How much frustration a ferromagnet on a 1/9-depleted simple cubic lattice survives, J = (−1, −1, −1, J₄)

Spins 1/2 sit on an infinite simple cubic lattice with 1/9 of its sites removed. Its 3D cell has eight sites (A1, A2, B1 to B6), and B4(−1,−1,0) is B4 shifted by (−1,−1,0) cells. Each cell's 21 bonds form four symmetry classes:
class 1, J₁ = −1: A1–B2, A1–B3, A1–B5, A2–B1, A2–B4(−1,−1,0), A2–B6 (making three-arm stars)
class 2, J₂ = −1: B1–B2, B1–B5(−1,0,1), B2–B4, B3–B4(0,−1,−1), B3–B6, B5–B6(1,1,0) (making hexagons)
class 3, J₃ = −1: A1–B1(0,0,−1), A1–B4(0,0,−1), A1–B6(0,1,0), A2–B2(0,−1,0), A2–B3(0,0,1), A2–B5(−1,−1,1) (making three-arm stars)
class 4, J₄ > 0: B1–B3(−1,0,1), B2–B6, B4–B5 (making dimers)
H = Σ J Sᵢ·Sⱼ counts each bond once, with ħ = 1. Bound J₄*, the largest J₄ at which the fully polarized state is a ground state.

Bounds are rounded outwards (lower ones down, upper ones up), and a tiny safety margin can shift even round values. Gaps and percentages come from the printed bounds.

Let p₁, p₂, p₃, p₄ average the singlet projector Π = 1/4 − S·S by class. A cell's energy exceeds the polarized state's by 6p₁ + 6p₂ + 6p₃ − 3J₄p₄. Three spins obey aΠ₁₂ + bΠ₂₃ ≥ Π₁₃/(1/a + 1/b) for a, b > 0, like conductances in series. The path B1–B5(−1,0,1)–A1(−1,0,1)–B3(−1,0,1) spans a class-4 bond. Sharing each ferromagnetic coupling among that path's symmetry copies gives 1 to each of its two class-1 bonds and 2 to its one class-2 bond. So J₄* ≥ 1/(2 × 1 + 1/2) = 2/5.

To test magnons of long wavelength, tilt the spins by small angles proportional to u = 0, 10, 1, −1, 9, 0, −8, 11 on A1, A2, B1, B2, B3, B4, B5, B6, growing by −10, −8 and 2 per cell along the axes. A bond's Π is then proportional to (Δu)², and by class Σ(Δu)² is 2 × 1² + 2 × 8² + 2 × 9² = 292, 2 × 1² + 2 × 2² + 2 × 3² = 28, 2 × 1² + 2 × 2² + 2 × 3² = 28 and 8² + 12² + 20² = 608. So J₄* ≤ (292 + 28 + 28)/608 = 87/152 < 0.573.

This optimized state lies below the polarized one for J₄ over its entry, by interval arithmetic.
state | J₄* ≤
one magnon, with Bloch phases (0°, 1°, 1°) per cell | 0.572
A search for compact bound states of two, three or four magnons found none that beats one magnon.

Spread the coefficients of 6p₁ + 6p₂ + 6p₃ − 3J₄p₄ over a cluster to make an operator W, perhaps with added terms whose weights cancel over equivalent places. If W ≥ 0, then summing its symmetry copies shows that no state lies below the polarized one, so J₄* ≥ J₄. Here are six of 48 clusters tried with tuned weights, each the best trade-off of bound and simplicity in its size range, except V, picked as a weaker contrast:
I, B1 with its five neighbours and one further site: B1, A1(0,0,1), A2, B2, B3(−1,0,1), B5(−1,0,1), A1(−1,0,1)
II, a square with five of its 13 neighbours: A1, B2, B4, B5, B1(1,0,−1), B3, B6, A2(0,1,0), B6(0,1,0)
III, a square with seven of its 13 neighbours: A1, B2, B4, B5, A2(0,1,0), B3(0,1,1), B6(0,1,0), B1(1,0,−1), B3, B6, A2(1,1,−1)
IV, a hexagon with seven of its 16 neighbours: B1, B2, B6, B5(−1,−1,0), B4(−1,−1,0), B3(−1,0,1), A2, A1(0,−1,0), A1(0,0,1), A1(−1,−1,1), B4, B1(0,−1,−1), B6(−1,0,1)
V, a hexagon with seven of its 18 neighbours: A1, B2, B6, B5(−1,−1,0), A2(0,0,−1), B1(0,0,−1), B3, A1(−1,−1,0), B4(−1,−1,−1), B3(−1,0,0), A1(0,−1,0), B1(0,−1,−1), B2(0,−1,−1)
VI, A1 with its six neighbours and seven further sites: A1, B1(0,0,−1), B4(0,0,−1), B6(0,1,0), B2(0,0,−1), B3(0,1,0), B5(−1,0,0), A2(0,1,−1), B2, B3, B5, B4, B6, B1(1,0,−1)
The table has the best J₄ at which a search by Newton's method certified each, to 0.001, with the number of free weights in brackets.
cluster | sites | equal weights | tuned weights | added pair terms | added four-site terms | gap relative to 0.572 | seconds
I | 7 | 0.249 | 0.399 (3) | 0.399 (6) | none free | 30% | 0.2
II | 9 | 0.399 | 0.499 (8) | 0.499 (16) | 0.499 (86) | 13% | 0.6
III | 11 | 0.377 | 0.499 (11) | 0.556 (28) | not run | 2.8% | 2
IV | 13 | 0.444 | 0.499 (2) | 0.553 (3) | not run | 3.3% | 7
V | 13 | 0.285 | 0.399 (15) | 0.447 (40) | not run | 22% | 46
VI | 14 | 0.333 | 0.499 (3) | 0.517 (6) | not run | 9.6% | 12

At J₄ = 0.49, number the sites of II from 1 to 9 and share out these weights evenly:
Π, class 1, total 6: 1.99 over 1–2; 2 over 1–4; 2 over 1–6; 0.01 over 8–9
Π, class 2, total 6: 1.99 over 2–3; 2.01 over 4–5; 2 over 6–7
Π, class 3, total 6: 2.98 over 1–9; 3.02 over 2–8
Π, class 4, total −1.47: −0.49 over 2–7; −0.49 over 3–4; −0.49 over 5–6
Interval Cholesky factorization proves W ≥ 0.0065 outside the polarized multiplet, where it vanishes, so J₄* ≥ 0.49. The table's 0.499 comes from a separate certificate at that J₄, with the weights tuned to seven decimals.

The best lower bound is the table's entry for III with added pair terms, whose certificate isn't printed. So 0.556 ≤ J₄* ≤ 0.572. Cluster III closes 91% of the distance from 0.4 to 0.572. No state tried beats the single magnon's 0.572, but the bounds leave room for one.